Density-matrix conditions for the dianion of pentamethylenepropane in the Hubbard model

The neutral parent is C₈H₁₀, with the SMILES [CH2]C(=C)C(=C)C([CH2])=C. Its eight carbons, numbered in that order, have one π orbital each, and the seven bonds are 1–2–3, 4–5, 6–7, 2–4, 4–6 and 6–8. The Hamiltonian is H = −t Σ hᵢⱼ + U Σ nᵢ↑nᵢ↓, where hᵢⱼ = Σσ (c†ᵢσ cⱼσ + h.c.) hops along a bond. Here t = 1 and U = 1.5, so energies are in units of t.

We bound E₀, the lowest energy of this finite lattice model with 10 π electrons and any spin, by minimizing ⟨H⟩ under conditions that every two-electron density matrix obeys. The dual solutions are verified in interval arithmetic.

Bounds are rounded outwards (lower ones down, upper ones up). Gaps, gains and their percentages come from the printed numbers.

The Hückel levels are ±2.136, ±1.414, ±0.662 and 0 (twice), so 10 free electrons close a shell below a gap of 0.662. The best determinant found gives E₀ ≤ −3.5921 and a Lanczos vector of spin 0 over 3136 determinants gives E₀ ≤ −3.9077, a correlation energy of 0.3156.

Averaged over spin rotations and the eight permutations of the atoms that preserve H, the one- and two-electron density matrices have 272 distinct entries, which fix ⟨H⟩ and are tied by ⟨Σnᵢ⟩ = 10 and ⟨c†c(Σnᵢ − 10)⟩ = 0. Condition D asks for ⟨A†A⟩ ≥ 0 for every combination A of products cc, which gives blocks of 36 singlet and 28 triplet pairs. Alone, it lets all 45 electron pairs take the ground state of two electrons with the one-body terms divided by 9. That energy is at least −0.4099 for a singlet and −0.3945 for a triplet, so E₀ ≥ 45×(−0.4099) = −18.4455. This puts 8.22 electrons in one orbital.

Q does the same for c†c†, and G for c†c less a constant, with 64 charge and 64 spin operators. T1 and T2 ask for ⟨A†A + AA†⟩ ≥ 0 with A made of ccc or of c†cc, in which three-electron terms cancel; T2 has 512 spin-½ and 224 spin-3/2 operators. Symmetry splits the blocks further.

conditions | largest block | seconds | E₀ ≥ | gap/correlation energy
DQ | 15 | 0.2 | −4.338 | 136%
DG | 22 | 0.4 | −4.077 | 54%
DQG | 22 | 0.5 | −3.9364 | 9.1%
DQG + T1 | 48 | 1.3 | −3.9230 | 4.8%
DQG + T2 terms within a bond | 22 | 0.5 | −3.9364 | 9.1%
DQG + T2 terms on any two atoms | 58 | 0.9 | −3.9269 | 6.1%
DQG + T1 + T2 | 148 | 11 | −3.9102 | 0.79%

The optima found violate the missing conditions by these lowest eigenvalues, for A with a unit vector of coefficients over distinct products of spin orbitals.

optimum | Q (singlet, triplet) | G (charge, spin) | T1 (spin ½, 3/2) | T2 (spin ½, 3/2)
D | −3.8, −3.8 | −13, −33 | −4.0, −4.0 | −33, −33
DQ | imposed | −0.088, −0.14 | −0.041, −0.023 | −0.18, −0.15
DG | −0.088, −0.023 | imposed | −0.078, −0.026 | −0.096, −0.028
DQG | imposed | imposed | −0.0048, −0.0023 | −0.0076, −0.0048
DQG + T1 | imposed | imposed | imposed | −0.0047, −0.0030

A most violated T2 operator at the DQG optimum has 1%, 41% and 58% of its weight on one, two and three atoms. Of the 0.0262 that T1 and T2 gain together, T1 alone brings 51% and T2 within bonds 0%. Taking one block out of DQG lowers its unrounded bound by 0.111 for G's spin block, 0.078 for Q's singlets, 0.015 for D's singlets, 0.008 for G's charge block and 0.002 for Q's triplets, and by under 0.001 for D's triplets. Some of the uncertified optimal moments compare with the symmetry-averaged trial state's as follows.

moment | DQ | DQG | all five | trial state
⟨n₁⟩ | 1.402 | 1.413 | 1.417 | 1.417
⟨n₂⟩ | 1.125 | 1.115 | 1.116 | 1.116
⟨n₄⟩ | 1.037 | 1.020 | 1.012 | 1.012
⟨n₅⟩ | 1.105 | 1.099 | 1.088 | 1.087
⟨n₁↑n₁↓⟩ | 0.412 | 0.447 | 0.453 | 0.454
⟨n₂↑n₂↓⟩ | 0.211 | 0.270 | 0.277 | 0.278
⟨n₄↑n₄↓⟩ | 0.158 | 0.198 | 0.202 | 0.202
⟨n₅↑n₅↓⟩ | 0.193 | 0.221 | 0.219 | 0.219
⟨h₁₂⟩ | 1.247 | 1.251 | 1.259 | 1.260
⟨h₂₄⟩ | 0.692 | 0.731 | 0.716 | 0.714
⟨h₄₅⟩ | 1.600 | 1.590 | 1.620 | 1.625
⟨S₁·S₂⟩ | −0.293 | −0.184 | −0.182 | −0.182
⟨S₂·S₄⟩ | −0.099 | −0.069 | −0.060 | −0.060
⟨S₄·S₅⟩ | −0.508 | −0.360 | −0.366 | −0.367
natural occupation 4 | 1.954 | 1.935 | 1.946 | 1.948
natural occupation 5 | 1.954 | 1.935 | 1.946 | 1.948
natural occupation 6 | 0.126 | 0.141 | 0.104 | 0.099
natural occupation 7 | 0.046 | 0.054 | 0.055 | 0.055

As U varies, the first three rungs give these lower bounds.

U | best determinant | trial spin | E₀ ≤ | DQ | DG | DQG | last gap/correlation energy
−4 | −23.221 | 0 | −23.862 | −69.026 | −24.122 | −24.016 | 24%
1 | −5.195 | 0 | −5.337 | −5.585 | −5.395 | −5.349 | 8.5%
2 | −2.039 | 0 | −2.543 | −3.154 | −2.894 | −2.602 | 12%
4 | 3.322 | 0 | 2.435 | 1.254 | 1.091 | 2.187 | 28%
8 | 12.294 | 0 | 11.282 | 9.529 | 7.522 | 10.785 | 49%
16 | 28.451 | 0 | 27.822 | 25.685 | 18.601 | 27.149 | 107%